Bottom of the lowest band, from local energies, in a hexagonal lattice with space group P321

A particle in the infinite continuum has H = −∇² + V, where

V = −2 C₁ − 2.5 C₂
C₁ = cos(x + z) + cos(y − z) + cos(x − y − z)
C₂ = [sin(2x − y) − sin(x − 2y) − sin(x + y)] cos z

The coordinates are the phases bᵢ·r of the cell's reciprocal basis, so ∇² = ∂x² + ∂x∂y + ∂y² + 0.5∂z², with energies in units of ħ²b₁²/2m. Reciprocal vectors G = (h, j, l) have integer entries, and |G|² = h² + hj + j² + 0.5l². Bound the least energy E₀, which is measured from V's mean.

Bounds are rounded outwards (lower ones down, upper ones up). Percentages come from the printed numbers.

Term by term V ≥ −(2×3 + 2.5×3) = −13.5, and subdividing the cell proves V ≥ v = −7.09. To improve on E₀ ≥ −7.09, write H = (∇ + ∇S)†·(∇ + ∇S) + ε, with S real and periodic. Here ε = V + ∇²S − |∇S|² is the local energy of exp(−S). The first term is nonnegative and annihilates exp(−S), so min ε ≤ E₀ ≤ max ε (Barta).

Build S from C₁ and C₂. Each symmetrized wave C below has −∇²C = tC, so its coefficient in ∇Cᵢ·∇Cⱼ is that in CᵢCⱼ times (tᵢ + tⱼ − t)/2.

wave | t | size at most
C₁ | 1.5 | 3
C₂ | 3.5 | 3
C₃ = cos 2z | 2 | 1
C₄ = cos(2x − y) + cos(x − 2y) + cos(x + y) | 3 | 3
C₅ = cos(x − 2z) + cos(y + 2z) + cos(x − y + 2z) | 3 | 3
C₆ = [cos(2x − y) + cos(x − 2y) + cos(x + y)] cos 2z | 5 | 3
C₇ = cos(2x + 2z) + cos(2y − 2z) + cos(2x − 2y − 2z) | 6 | 3
C₈ = sin(3x − 2y) + sin(3x − y) − sin(2x − 3y) − sin(2x + y) − sin(x − 3y) − sin(x + 2y) | 7 | 6
C₉ = cos 3x + cos 3y + cos(3x − 3y) | 9 | 3
C₁₀ = sin(3x − 2y − 2z) + sin(3x − y + 2z) − sin(2x − 3y − 2z) − sin(2x + y + 2z) − sin(x − 3y + 2z) − sin(x + 2y − 2z) | 9 | 6
C₁₁ = cos(3x + 2z) + cos(3y − 2z) + cos(3x − 3y − 2z) | 11 | 3
C₁₂ = cos(3x − 2z) + cos(3y + 2z) + cos(3x − 3y + 2z) | 11 | 3
C₁₃ = cos(4x − 2y) + cos(2x − 4y) + cos(2x + 2y) | 12 | 3
C₁₄ = [cos(4x − 2y) + cos(2x − 4y) + cos(2x + 2y)] cos 2z | 14 | 3

C₁² = 3/2 + C₄ + C₅ + (1/2) C₇, so |∇C₁|² = 9/4 − (3/4) C₇
C₁C₂ = (1/4) C₈ + (1/4) C₁₀, so ∇C₁·∇C₂ = −(1/4) C₈ − (1/2) C₁₀
C₂² = 3/4 + (3/4) C₃ − (1/2) C₄ − (1/2) C₆ + (1/2) C₉ + (1/4) C₁₁ + (1/4) C₁₂ − (1/4) C₁₃ − (1/4) C₁₄, so |∇C₂|² = 21/8 + (15/8) C₃ − C₄ − (1/2) C₆ − (1/2) C₉ − (1/2) C₁₁ − (1/2) C₁₂ + (5/8) C₁₃ + (7/8) C₁₄

For S = s₁C₁ + s₂C₂, ε has mean −2.25 s₁² − 2.625 s₂², and its terms include C₁ times −2 − 1.5 s₁ and C₂ times −2.5 − 3.5 s₂.

The coefficients −4/3 and −5/7 would make ∇²S cancel V. Tuned for a term-by-term estimate, S = −0.28 C₁ − 0.22 C₂ gives
ε = −0.30345 − 1.58 C₁ − 1.73 C₂ − 0.09075 C₃ + 0.0484 C₄ + 0.0242 C₆ + 0.0588 C₇ + 0.0308 C₈ + 0.0242 C₉ + 0.0616 C₁₀ + 0.0242 C₁₁ + 0.0242 C₁₂ − 0.03025 C₁₃ − 0.04235 C₁₄.
The waves add up to at most 11.405 in size, so E₀ ≥ −11.71, which is no better than v.

Tuned for the true minimum, S = −0.46 C₁ − 0.37 C₂ gives
ε = −0.8354625 − 1.31 C₁ − 1.205 C₂ − 0.2566875 C₃ + 0.1369 C₄ + 0.06845 C₆ + 0.1587 C₇ + 0.0851 C₈ + 0.06845 C₉ + 0.1702 C₁₀ + 0.06845 C₁₁ + 0.06845 C₁₂ − 0.0855625 C₁₃ − 0.1197875 C₁₄.
At (0, 0, 0), ε ≈ −3.93, and subdivision proves −3.94 ≤ ε ≤ 4.0 everywhere.

Since min ε is concave in S, it can be maximized numerically, and then proved by subdivision. The listed waves join S in order of their terms' sizes in the last ε above. The shortfall is measured from the upper end of −3.035 ≤ E₀ ≤ −3.034, which Ritz's method and a Schur complement give in 476 fully symmetric functions (the ground state is positive, so it has that symmetry).

waves in S | rounded coefficients of C₁, C₂ | E₀ ≥ | relative shortfall | time
C₁ and C₂ | −0.46, −0.37 | −3.94 | 30% | 0.3 s
+ C₈, C₁₀ | −0.46, −0.36 | −3.92 | 29% | 0.7 s
+ C₄, C₇, C₁₄ | −0.65, −0.45 | −3.65 | 20% | 0.7 s
+ C₃, C₅, C₆, C₉, C₁₁, C₁₂, C₁₃ | −0.66, −0.48 | −3.28 | 8.1% | 0.8 s
+ 14 more from the previous row's ε | −0.71, −0.50 | −3.19 | 5.1% | 1.4 s

The dual of the first row minimizes the energy over densities subject only to the uncertainty relation ⟨−∇²⟩ ≥ (9/16) ⟨C₁⟩²/⟨9/4 − (3/4) C₇⟩ and those for other mixtures of C₁ and C₂. These means are uncertified:

mean of | relaxed density | ground state
C₁ | 1.1 | 1.7
C₂ | 1.1 | 0.5
−∇² | 1.1 | 1.4

Second-order perturbation theory gives −2²×(3/2)/1.5 − 2.5²×(3/4)/3.5 ≈ −5.339, which is provably too low, by about 76% of |E₀|.